Lowest energy at 1 flux quantum per cell in an oblique lattice with plane group p1

A spinless charge in the infinite plane has H = (−i∇ − A)² + V, with

V = 0.2 C₁ − 0.1 C₂ − 0.05 C₃
C₁ = cos x
C₂ = cos y
C₃ = sin(x + y)

The coordinates are the phases bᵢ·r of the cell's reciprocal basis, so ∇² = ∂x² + 0.5∂x∂y + 2∂y², with energies in units of ħ²b₁²/2m. Reciprocal vectors G = (h, j) have integer entries, and |G|² = h² + 0.5hj + 2j². Lengths are in units of 1/b₁. The field B = curl A is uniform, and B times the cell's area is 2π × 1. Bound the bottom E₀ of the spectrum.

Bounds are rounded outwards (lower ones down, upper ones up) unless marked ≈, and the factors exp(−X/2) and √(1 − exp(−X)) below are rounded up. Percentages come from the printed numbers.

The cell's area is 4π²/√1.9375, so B ≈ 0.2215343, and without V the Landau levels are (2n + 1)B. Term by term V ≥ −(0.2×1 + 0.1×1 + 0.05×1) = −0.35, and subdividing the cell proves V ≥ v = −0.317. Hence E₀ ≥ B + v ≥ −0.0955. By the diamagnetic inequality, E₀ is also at least its value with no field, which plane waves put above −0.0226. To mix the two, let K = (−i∇ − A)² ≥ B and write H = 0.7K + (0.3K + V). The bracket is at least the bottom of −0.3∇² + V, which plane waves put above −0.0669. So E₀ ≥ 0.7B − 0.0669 ≥ 0.0881, better than either.

Let P project on the lowest Landau level. It turns a wave exp(iG·r) into exp(−X/2) times a unitary, with X = |G|²/2B. These are the waves of V and V²:

wave | G² | sum of coefficients' sizes ≤ | X | exp(−X/2) ≤
C₁ | 1 | 1 | 2.26 | 0.324
C₂ | 2 | 1 | 4.51 | 0.105
C₃ | 3.5 | 1 | 7.90 | 0.020
C₄ = sin x | 1 | 1 | 2.26 | 0.324
C₅ = sin y | 2 | 1 | 4.51 | 0.105
C₆ = cos(x − y) | 2.5 | 1 | 5.64 | 0.060
C₇ = cos(x + y) | 3.5 | 1 | 7.90 | 0.020
C₈ = cos 2x | 4 | 1 | 9.03 | 0.011
C₉ = sin(2x + y) | 7 | 1 | 15.8 | 0.001
C₁₀ = cos 2y | 8 | 1 | 18.1 | 0.001
C₁₁ = sin(x + 2y) | 10 | 1 | 22.6 | 0.001
C₁₂ = cos(2x + 2y) | 14 | 1 | 31.6 | 0.001

So ‖PVP‖ ≤ 0.2×0.324 + 0.1×0.105 + 0.05×0.02 = 0.0763. Each wave leaks out of the level with amplitude √(1 − exp(−X)), so the squared coupling to higher levels is at most (0.2×0.947 + 0.1×0.995 + 0.05×1)² ≤ 0.1149. It's also at most ‖PV²P‖, and
V² = 0.02625 + 0.005 C₄ − 0.01 C₅ − 0.02 C₆ − 0.02 C₇ + 0.02 C₈ − 0.01 C₉ + 0.005 C₁₀ + 0.005 C₁₁ − 0.00125 C₁₂
makes that at most 0.02625 + 0.005×0.324 + 0.01×0.105 + 0.02×0.06 + 0.02×0.02 + 0.02×0.011 + 0.01×0.001 + 0.005×0.001 + 0.005×0.001 + 0.00125×0.001 ≤ 0.0308. The two blocks of H are at least B − 0.0763 ≥ 0.14523 and 3B + v ≥ 0.34760. The 2×2 matrix with that diagonal and squared coupling 0.0308 gives E₀ ≥ 0.0438, which is no improvement. From above, the level's Gaussian state damps each wave by exp(−X). Centred at (1, 0)π, where C₁ ≈ −1.00, C₂ ≈ 1.00 and C₃ ≈ 0, it gives E₀ ≤ 0.1996.

The unitaries for (1, 0) and (0, 1) commute up to exp(±2πi × 1), so they reduce to plain phases exp(iθ₁) and exp(iθ₂). Now let P keep N levels. At each θ, Ritz's method gives an upper bound. Any E < (2N + 1)B + v is a lower one if no eigenvalue falls below it on subtracting [PV²P − (PVP)²]/[(2N + 1)B + v − E] (Schur). The best state's energy is stationary in θ, so a grid of half-spacing δ misses it by at most ½Σ|V(G)|(|h| + |j|)²δ² ≈ 0.250δ², an allowance that the lower bounds include.

N | (2N + 1)B + v | E₀ ≥ | E₀ ≤ | width/(B − E₀) | allowance for θ | time
1 | 0.35 | 0.0716 | 0.1464 | 85% | 0.00085 | 0.5 s
2 | 0.79 | 0.1168 | 0.1464 | 34% | 0.00085 | 0.2 s
4 | 1.68 | 0.1317 | 0.1409 | 11% | 9.4×10⁻⁵ | 0.3 s
8 | 3.45 | 0.13387 | 0.13431 | 0.50% | 1.0×10⁻⁵ | 0.5 s
32 | 14.08 | 0.133957 | 0.133969 | 0.014% | 1.0×10⁻⁵ | 0.7 s

So 0.133957 ≤ E₀ ≤ 0.133969, and the lattice lowers the energy by between 0.087565 and 0.087578. The lowest level's upper bound alone finds 86% of the proved 0.087565. At other fields:

flux quanta | B | E₀ | B − E₀
0 | 0 | [−0.0226, −0.0225] | [0.0225, 0.0226]
1 | 0.2215343 | [0.133957, 0.133969] | [0.087565, 0.087578]
2 | 0.44307 | [0.3175, 0.3179] | [0.1251, 0.1256]